One electron on the bare nuclei of C₂H₅NOS (SMILES CNC(=O)S)

The 10 nuclei of C₂H₅NOS are fixed by this idealized Z-matrix, in bohr and degrees:
C1
N2 C1 2.7
C3 N2 2.55 C1 122
O4 C3 2.3 N2 127 C1 5
S5 C3 3.3 N2 111 C1 −175
H6 C1 2.05 N2 111 C3 −35
H7 C1 2.05 N2 109 C3 85
H8 C1 2.05 N2 109 C3 −155
H9 N2 1.9 C1 120 H6 160
H10 S5 2.55 C3 94 N2 180
One nonrelativistic electron in ℝ³ has H = −½Δ − Σ Zᵢ/rᵢ in atomic units. We enclose the deepest levels of this ion, C₂H₅NOS⁴⁷⁺.

Bounds are rounded outwards (lower ones down, upper ones up). Percentages come from the printed numbers.

Near a nucleus Z, the other 9 attract by Φ + U₁ + U₂ + …, where the multipole Uₗ has the angular mean square (Mₗrˡ)²/(2l+1), so M₁ is the field. Its 1s level should be near e = −Z²/2 − Φ. Distances are shown rounded, but all sums use them unrounded.
S5: Φ = 6/7.45 + 7/4.84 + 6/3.3 + 8/4.92 + 1/8.13 + 1/8.23 + 1/8.67 + 1/4.80 + 1/2.55 ≈ 6.656, so e ≈ −134.656. The fields, 0.55 from C3, 0.33 from O4, 0.30 from N2, 0.15 from H10 and 5 more, combine to M₁ = 1.27; M₂ = 0.259 and M₃ = 0.071.

Cutting space into disjoint balls and their exterior, with Neumann conditions, lowers every level. For a nucleus alone in a ball of radius d, the slopes of hydrogen's regular s and p solutions at Zd give floors, in units of Z²: S (d = 0.9) has its first two levels above −0.501×256 and −0.127×256; O (d = 0.6) has no level under −0.509×64; N (d = 0.7) has no level under −0.508×49; C (d = 0.7) has no level under −0.522×36; H (d = 0.6) has no level under −2.557. In O4's ball the others attract by at most Σ Z/(distance − 0.6) ≈ 6/4.79 + 7/3.74 + 6/1.7 + 16/4.32 + 1/4.31 + 1/5.46 + 1/6.64 + 1/5.34 + 1/4.13, which rounds up to 11.4. The exterior's potential is harmonic, so it is lowest on some ball's surface. For each ball, here are that attraction, the floors under its first two levels, and the floor under the potential on its surface.
ball | others | first | second | surface
C1 | 11.8 | −30.6 | – | −20.4
N2 | 14.3 | −39.2 | – | −24.3
C3 | 17.8 | −36.6 | – | −26.4
O4 | 11.4 | −44.0 | – | −24.8
S5 | 8.5 | −136.8 | −41.1 | −26.3
H9 (the worst H) | 15.2 | −17.8 | – | −16.9
So at most one level lies under ρ = −44, set by O4's first level, and the ground energy is at least −136.8, against −1152 for the united atom. The balls tried give no ρ a full hartree above the 1s levels of C, N and O, so those aren't enclosed.

With that count, Temple's lower bound lies about σ²/(−44 − e) under the energy of a trial function with variance σ². A plain 1s has σ² ≈ M₁²/Z² + 9M₂²/2Z⁴ + 45M₃²/Z⁶. The factor 1 + Σ Uₗ(1/(lZ²) + r/((l+1)Z)), over l ≤ L, cancels those multipoles and gains about 9M₁²/4Z⁴ + 15M₂²/2Z⁶ + 525M₃²/8Z⁸.
S5: σ² ≈ 1.27²/256 + 0.259²/14564 + 0.071²/372827 ≈ 0.0063, and with every remainder bounded it is at most 0.0064, costing 0.0064/90.7 = 7.1×10⁻⁵. Polarizing gains 5.5×10⁻⁵ + 3.0×10⁻⁸ + 7.7×10⁻¹¹, and leaves σ² ≤ 5.1×10⁻⁶, 3.7×10⁻⁸, 2.3×10⁻⁸ for L = 1, 2, 3.

Temple's and Ritz's bounds take 80 ms of interval arithmetic. The table has the level's enclosure without polarization, its widths before rounding as L grows, and the best enclosure.
level | near | L=0 | widths at L=1, 2, 3 | best | width/Φ
1 | S5 | [−134.656180, −134.656109] | 6×10⁻⁸, 4×10⁻¹⁰, 2×10⁻¹⁰ | [−134.656165126, −134.656165125] | 2×10⁻⁸%

To more digits S5's e is in [−134.6561098, −134.6561097], so level 1 lies between 5.53×10⁻⁵ and 5.55×10⁻⁵ below it. The balls' −136.8 was 1.6% too low.